Local energies of the cluster chain in a field

Each site n ∈ ℤ has a spin ½, with Pauli matrices Xₙ, Yₙ, Zₙ, and

H = Σₙ [−ZₙXₙ₊₁Zₙ₊₂ − Xₙ].

Bound the ground-state energy per site, e, by Barta's inequality with Jastrow functions.

Bounds are rounded outwards (lower ones down, upper ones and ⟨H⟩ up). Gaps come from the printed bounds.

No off-diagonal element in the z basis is positive. The ground state is then nonnegative, so for any ψ > 0, e is an average of the local energy Hψ/ψ per site over configurations, and at least its minimum.

For ψ = 1 the local energy is −2 on the repeated pattern ↑, −2/3 on ↑↑↓, −1 on ↑↑↑↓ and 0 on ↑↑↓↓, and a search of all patterns finds nothing lower than −2.

For ψ = Πₙ u^((1/2) ZₙZₙ₊₂), lowering Zₙ multiplies ψ by u^(−Zₙ₋₂ − Zₙ₊₂) (with the values before the move).

pattern | local energy | at u = 6/5
↑ | −2u⁻² | −1.3889
↑↑↓ | −(2/3)u² | −0.9600
↑↑↑↓ | −u² | −1.4400
↑↑↓↓ | 0 | 0.0000

Each piece of the local energy depends on at most five consecutive spins, so a configuration is a path through overlapping words, and the lowest is a cycle. The table shows a few, including the lowest from a search of them all, the pattern ↑↑↑↓, so e ≥ −1.44.

A matrix-product state of bond dimension 32 gives e ≤ −1.273. Each row below optimizes one factor for every product of z components of its type and of even degree. The factors printed above were simplified, so a row of the same type can do better. A gap is the distance to −1.273 as a fraction of |e| ≈ 1.273.

products | factors | e ≥ | gap | some lowest patterns | ⟨H⟩ in ψ | time
pairs, distance ≤ 1 | 1 | −2 | 57% | ↑, ↑↓ | −0.99999 | 0.01 s
pairs, distance ≤ 2 | 2 | −1.415 | 11% | ↑, ↑↓, ↑↑↑↓ | −1.137 | 0.01 s
pairs, distance ≤ 3 | 3 | −1.415 | 11% | ↑, ↑↓, ↑↑↑↓ | −1.137 | 0.01 s
pairs, distance ≤ 4 | 4 | −1.380 | 8.4% | ↑, ↑↓, ↑↑↑↑↑↓ | −1.137 | 0.01 s
pairs, distance ≤ 5 | 5 | −1.380 | 8.4% | ↑, ↑↓, ↑↑↑↑↑↓ | −1.137 | 0.01 s
pairs, distance ≤ 6 | 6 | −1.374 | 7.9% | ↑↓↓↓, ↑↑↑↑↑↑↑↓, ↑↑↑↑↑↓↑↓ | not computed | 0.05 s
degree ≤ 4, distance ≤ 5 | 15 | −1.334 | 4.8% | ↑, ↑↓, ↑↑↓ | −1.091 | 0.1 s
degree ≤ 4, distance ≤ 6 | 26 | −1.307 | 2.7% | ↑, ↑↓, ↑↓↓↓ | not computed | 0.3 s

So local energies and that state give −1.307 ≤ e ≤ −1.273. The lower bound comes from the optimized factors of the row “degree ≤ 4, distance ≤ 6”, by a separate certificate that is not printed. For comparison, locally translation-invariant density matrices on six spins give e ≥ −1.334 (0.1 s), a gap of 0.061, which is 1.8 times wider than the 0.034 of local energies.